Ground-state bootstrap of a triangle of quartic oscillators

On the whole of ℝ³, with ħ = 1, H = ½(p_x² + p_y² + p_z²) + V and
  V = 0.5(x² + y² + z²) + 0.1(x⁴ + y⁴ + z⁴) + 0.1[(x − y)⁴ + (x − z)⁴ + (y − z)⁴].
Bound the ground energy E₀ on both sides.

Bounds, including derived ones, are rounded outwards (lower ones down, upper ones up). Widths and growth factors come from the printed numbers, and keep two significant digits.

Expanded, V = 0.3x⁴ − 0.4x³y − 0.4x³z + 0.6x²y² + 0.6x²z² − 0.4xy³ − 0.4xz³ + 0.3y⁴ − 0.4y³z + 0.6y²z² − 0.4yz³ + 0.3z⁴ + 0.5x² + 0.5y² + 0.5z². The ground state is invariant under (x, y, z) → (−x, −y, −z), (y, z) → (z, y) and (x, y) → (y, x). The partial derivatives of V are
  V_x = 1.2x³ − 1.2x²y − 1.2x²z + 1.2xy² + 1.2xz² − 0.4y³ − 0.4z³ + x
  V_y = −0.4x³ + 1.2x²y − 1.2xy² + 1.2y³ − 1.2y²z + 1.2yz² − 0.4z³ + y
  V_z = −0.4x³ + 1.2x²z − 1.2xz² − 0.4y³ + 1.2y²z − 1.2yz² + 1.2z³ + z
Stationarity, ⟨[H, O]⟩ = 0, gives
  O = xp_x: ⟨p_x²⟩ = 1.2⟨x⁴⟩ − 1.2⟨x³y⟩ − 1.2⟨x³z⟩ + 1.2⟨x²y²⟩ + 1.2⟨x²z²⟩ − 0.4⟨xy³⟩ − 0.4⟨xz³⟩ + ⟨x²⟩
So E₀ = ⟨ε⟩, with ε = 0.9x⁴ − 1.2x³y − 1.2x³z + 1.8x²y² + 1.8x²z² − 1.2xy³ − 1.2xz³ + 0.9y⁴ − 1.2y³z + 1.8y²z² − 1.2yz³ + 0.9z⁴ + x² + y² + z².

Every state has ⟨O†O⟩ ≥ 0, and the ground state also has ⟨O†[H, O]⟩ ≥ 0, as O cannot lower its energy. For O = ∂_x + W, with a polynomial W, these are ⟨P⟩ ≥ 0 and ⟨N⟩ ≥ 0, where
  P = xV_x + W² − W_x, N = ½V_xx − 2WV_x + 0.5|∇W|², and likewise in the other variables.

From below:
  O = ∂_x + 1.3x − 0.1y − 0.1z: P₁ = 1.2x⁴ − 1.2x³y − 1.2x³z + 1.2x²y² + 1.2x²z² − 0.4xy³ − 0.4xz³ + 2.69x² − 0.26xy − 0.26xz + 0.01y² + 0.02yz + 0.01z² − 1.3
  O = ∂_y − 0.1x + 1.3y − 0.1z: P₂ = −0.4x³y + 1.2x²y² − 1.2xy³ + 1.2y⁴ − 1.2y³z + 1.2y²z² − 0.4yz³ + 0.01x² − 0.26xy + 0.02xz + 2.69y² − 0.26yz + 0.01z² − 1.3
  O = ∂_z − 0.1x − 0.1y + 1.3z: P₃ = −0.4x³z + 1.2x²z² − 1.2xz³ − 0.4y³z + 1.2y²z² − 1.2yz³ + 1.2z⁴ + 0.01x² + 0.02xy − 0.26xz + 0.01y² − 0.26yz + 2.69z² − 1.3
  ε − 0.5P₁ − 0.5P₂ − 0.5P₃ = 0.3x⁴ − 0.4x³y − 0.4x³z + 0.6x²y² + 0.6x²z² − 0.4xy³ − 0.4xz³ + 0.3y⁴ − 0.4y³z + 0.6y²z² − 0.4yz³ + 0.3z⁴ − 0.355x² + 0.25xy + 0.25xz − 0.355y² + 0.25yz − 0.355z² + 1.95
This equals 1.81 + vᵀGv, where the positive pivots of G's Gaussian elimination show that it is a sum of squares:
  v = (z², yz, y², xz, xy, x², 1), G = [0.3, −0.2, 0.2, −0.2, −0.12, 0.2, −0.1775; −0.2, 0.2, −0.2, 0.12, 0.12, −0.12, 0.125; 0.2, −0.2, 0.3, −0.12, −0.2, 0.2, −0.1775; −0.2, 0.12, −0.12, 0.2, 0.12, −0.2, 0.125; −0.12, 0.12, −0.2, 0.12, 0.2, −0.2, 0.125; 0.2, −0.12, 0.2, −0.2, −0.2, 0.3, −0.1775; −0.1775, 0.125, −0.1775, 0.125, 0.125, −0.1775, 0.14], pivots ≈ 0.30, 0.067, 0.10, 0.064, 0.028, 0.027, 0.0023
Hence E₀ ≥ 1.81.

From above:
  O = ∂_x + 1.8x − 0.1y − 0.1z: N₄ = −4.32x⁴ + 4.56x³y + 4.56x³z − 4.56x²y² − 0.48x²yz − 4.56x²z² + 1.68xy³ + 0.24xy²z + 0.24xyz² + 1.68xz³ − 0.08y⁴ − 0.08y³z − 0.08yz³ − 0.08z⁴ − 1.8x² − xy − xz + 0.6y² + 0.6z² + 2.13
  O = ∂_y − 0.1x + 1.8y − 0.1z: N₅ = −0.08x⁴ + 1.68x³y − 0.08x³z − 4.56x²y² + 0.24x²yz + 4.56xy³ − 0.48xy²z + 0.24xyz² − 0.08xz³ − 4.32y⁴ + 4.56y³z − 4.56y²z² + 1.68yz³ − 0.08z⁴ + 0.6x² − xy − 1.8y² − yz + 0.6z² + 2.13
  O = ∂_z − 0.1x − 0.1y + 1.8z: N₆ = −0.08x⁴ − 0.08x³y + 1.68x³z + 0.24x²yz − 4.56x²z² − 0.08xy³ + 0.24xy²z − 0.48xyz² + 4.56xz³ − 0.08y⁴ + 1.68y³z − 4.56y²z² + 4.56yz³ − 4.32z⁴ + 0.6x² − xz + 0.6y² − yz − 1.8z² + 2.13
  −ε − 0.3N₄ − 0.3N₅ − 0.3N₆ = 0.444x⁴ − 0.648x³y − 0.648x³z + 0.936x²y² + 0.936x²z² − 0.648xy³ − 0.648xz³ + 0.444y⁴ − 0.648y³z + 0.936y²z² − 0.648yz³ + 0.444z⁴ − 0.82x² + 0.6xy + 0.6xz − 0.82y² + 0.6yz − 0.82z² − 1.917
This equals −2.45 + vᵀGv:
  v = (z², yz, y², xz, xy, x², 1), G = [0.444, −0.324, 0.288, −0.324, −0.141, 0.288, −0.41; −0.324, 0.36, −0.324, 0.141, 0.141, −0.141, 0.3; 0.288, −0.324, 0.444, −0.141, −0.324, 0.288, −0.41; −0.324, 0.141, −0.141, 0.36, 0.141, −0.324, 0.3; −0.141, 0.141, −0.324, 0.141, 0.36, −0.324, 0.3; 0.288, −0.141, 0.288, −0.324, −0.324, 0.444, −0.41; −0.41, 0.3, −0.41, 0.3, 0.3, −0.41, 0.533], pivots ≈ 0.44, 0.12, 0.15, 0.048, 0.0083, 0.0045, 0.011
Hence E₀ ≤ 2.45.

Give weight 1 to x, y and z and weight 2 to each momentum. Both conditions, for all O up to a total weight, and stationarity, for products of two such O, form a semidefinite program in the moments. Its least and greatest ⟨H⟩ bound E₀, and its duals are checked exactly. The width between the bounds is relative to the zero-point energy, E₀ − min V ≈ 2.05.

constraints | free moments | lower | upper | width | seconds
⟨V⟩ with position moments only | 6 | 0 | none | — | 0.03
weight 2, without ⟨O†[H, O]⟩ ≥ 0 | 6 | 1.84 | none | — | 0.04
weight 2 (13 operators) | 6 | 1.84 | 2.36 | 0.25 | 0.06
weight 3 (32 operators) | 15 | 2.04653 | 2.064 | 0.0085 | 0.2
weight 4 (71 operators) | 29 | 2.0474825 | 2.04763 | 7.2×10⁻⁵ | 0.7
weight 5 (140 operators) | 54 | 2.04748583 | 2.04748591 | 3.9×10⁻⁸ | 3

Trial states give E₀ ≤ 2.099 (Hartree product) and E₀ ≤ 2.04748584 (24 oscillator states a variable). The bootstrap's upper bound passes the first at weight 3.

With constraints left out at weight 4, each bound's distance from the opposite end of the best interval, [2.04748583, 2.04748584], grows by the factor in brackets:

restriction | lower | upper
momenta appear in no product | 2.0435 (×1200) | 2.32 (×1900)
no O above weight 2 mixes variables | 2.025 (×6700) | 2.091 (×300)
no O above weight 2 mixes three variables | 2.0474821 (×1.1) | 2.04763 (×1.0)
⟨O†O⟩ only without momenta | 1.91 (×41000) | 2.065 (×120)
⟨O†O⟩ only to weight 3 | 2.04680 (×210) | 2.0505 (×21)

The same constraints bound other means. The further columns are uncertified.

mean of | certified at weight 4 | a loose optimum at weight 2, without ⟨O†[H, O]⟩ ≥ 0 | Hartree product state
x² | [0.32709, 0.32720] | 0.3674 | 0.30
xy | [0.04908, 0.04915] | 0.040 | 0 within 10⁻⁴
x⁴ | [0.30909, 0.30918] | 0.1777 | 0.26
p_x² | [0.80092, 0.80103] | 0.70 | 0.83

The loose optimum has ⟨x⁴⟩/⟨x²⟩² = 1.32, while the true ratio is in [2.887, 2.890]. The covariance of x and y is in [0.04908, 0.04915], so they are correlated. The harmonic approximation min V + ½Σω, with min V ≈ 0 and ω ≈ 1, 1, 1, gives 1.5, which is provably too low.